Weighted cluster bounds for the symmetric periodic Anderson model on the square bilayer at n = 2

Spin-½ electrons move on an infinite two-dimensional lattice with sites A and B in each cell. Each site i also has a second orbital, labelled i′. Each cell's bonds, with the far end's cell offset in brackets, are of two types:
  α: A–A(1,0), B–B(1,0), A–A(0,1), B–B(0,1), with t = 1
  β (between the layers): A–B, with t = 0.7
Each site has five bonds.

  H = −Σ_bonds t T_ij + Σ_sites [(U₂/2) q_i′² − v T_ii′],

with T_ij = Σ_σ (c†_iσ c_jσ + h.c.) and q_i = n_i − 1. Here U₂ = 2 and v = 1. There are n = 2 electrons per site, or 4 per cell, and e is the ground-state energy per site. How well do clusters of 2 to 4 sites, and stars, bound e from below?

Bounds are rounded outwards (lower ones down, upper ones up), and levels are rounded down unless marked “about”. Unless stated otherwise, gaps and percentages come from the printed numbers.

Single bonds. Sharing each site's terms equally among its bonds writes H as a sum of two-site operators h.
  α, 4 per cell: h = −T_12 − 0.2(T_11′ + T_22′) + 0.2(q_1′² + q_2′²). With N = 0 to 8 electrons the lowest levels are 0.4, −0.2 − 0.2√5 ≥ −0.6473, −1.6940, −1.9193, −2.0798, −1.9193, −1.6940, −0.2 − 0.2√5 ≥ −0.6473 and 0.4.
  β, 1 per cell: h = −0.7 T_12 − 0.2(T_11′ + T_22′) + 0.2(q_1′² + q_2′²). The levels are 0.4, −0.05 − 0.05√41 ≥ −0.3702, −1.1386, −1.3679, −1.5133, −1.3679, −1.1386, −0.05 − 0.05√41 ≥ −0.3702 and 0.4.
The minima add, so e ≥ [4 × (−2.0798) − 1.5133]/2 ≥ −4.9163.

Stars. Give each site its own terms and half of each of its bonds. Its neighbours then enter through a single orbital 2, with hopping ½√(Σt²).
  Σt² = 4 × 1² + 0.7², so h = −√1.1225 T_12 − T_11′ + q_1′², with lowest levels 1, −0.8258, −2.3726, −2.6379, −2.3726, −0.8258 and 1 for N = 0 to 6.
So e ≥ 2 × (−2.6379)/2 = −2.6379.

Upper bounds come from trial states. Uncorrelated sites, filled at random so as to minimize just the on-site terms, have energy about −1.5616. A Hartree–Fock state in a doubled cell (local spins up to 0.29 per orbital, hardly any net spin) gives e ≤ −2.3342. Separate strips holding 3/5 of the bonds, in matrix-product states of bond dimension 50, give e ≤ −2.0782. A gap is the distance from a lower bound to −2.3342, relative to the energy −1.5616 + 2.3342 = 0.7726 gained over the uncorrelated sites.

Anderson's clusters. Averaging a ground state over the lattice's symmetries keeps its energy and gives equivalent terms equal means. All sites are equivalent. So if a cluster operator h has the same total coefficient, for each type of term, as one cell of H, then 2e = ⟨h⟩, which is at least the lowest level λ of h over all sectors of particle number and Sᶻ. Particle–hole symmetry makes a chemical potential unnecessary. A cluster's means refer to the lowest state of h, or to a mixture if there are several. The table gives the lower bound on e when each total is shared equally, and when the shares are optimized. Sites are named by position, so B10 is site B of cell (1,0).
row | sites | shape | bonds | largest sector | equal weights | optimized | gap | seconds
(a) | A00 B00 A01 | path | 1α 1β | 400 | −4.6866 | −4.3230 | 257% | 0.6
(b) | A00 B00 A01 B01 | 4-ring | 2α 2β | 4900 | −4.2547 | −4.2547 | 249% | 2
(c) | A00 B00 A01 A10 | star | 2α 1β | 4900 | −3.7446 | −3.3328 | 129% | 16
At equal size, optimized (c) beats (b) despite having fewer bonds. No row reaches the star bound.

Number the sites as listed, from 1. Row (a) has bonds α 13, β 12. In its certificate, h is the sum over rows of the coefficient times the average of the operators.
operators | equal share | mean at equal shares (uncertified) | optimized coefficient, rounded
T_ii′, total −2:
  T_11′ | 1/3 | 0.37 | −1.14
  T_22′ | 1/3 | 1.91 | 0
  T_33′ | 1/3 | 0.40 | −0.86
q_i′², total 2:
  q_1′² | 1/3 | 0.05 | 0.79
  q_2′² | 1/3 | 0.38 | 0
  q_3′² | 1/3 | 0.05 | 1.21
The terms that leave no choice add −4 T_13 − 0.7 T_12.
With 0, 1, 2, … electrons the lowest levels are about 2.00, −2.36, −6.71, −7.95, −8.634, −8.646, −8.646, −8.646, −8.634, −7.95, −6.71, −2.36, 2.00. The proved minimum gives e ≥ −8.6463/2 ≥ −4.3232. A separate certificate, not shown, has less rounded coefficients, and its own minimum over all particle numbers gives −4.3230. Equal weights let ⟨T_22′⟩ exceed ⟨T_11′⟩ by 1.54, and the optimum brings both to about 0.59.

Reweighting (a) gains 0.3636, or 15% of its gap at equal weights. By the unrounded bounds of separate runs, reweighting only T_ii′ gives 92% of that gain and only q_i′² gives 27%.

The gap 1.9888 of (a) splits among the terms of H by the difference of their uncertified means:
term | coefficient per site | mean in the bound | in the best trial state | part of the gap
T_ii′ | −1 | 0.5920 | 1.2830 | −0.691
T_ij on α bonds | −2 | 1.8395 | 0.6186 | 2.442
T_ij on β bonds | −0.35 | 0.4284 | 0.4188 | 0.003
q_i′² | 1 | 0.0980 | 0.3325 | 0.235

Result: −2.6379 ≤ e ≤ −2.3342, a gap of 39%. The lower bound comes from the stars, as worked above.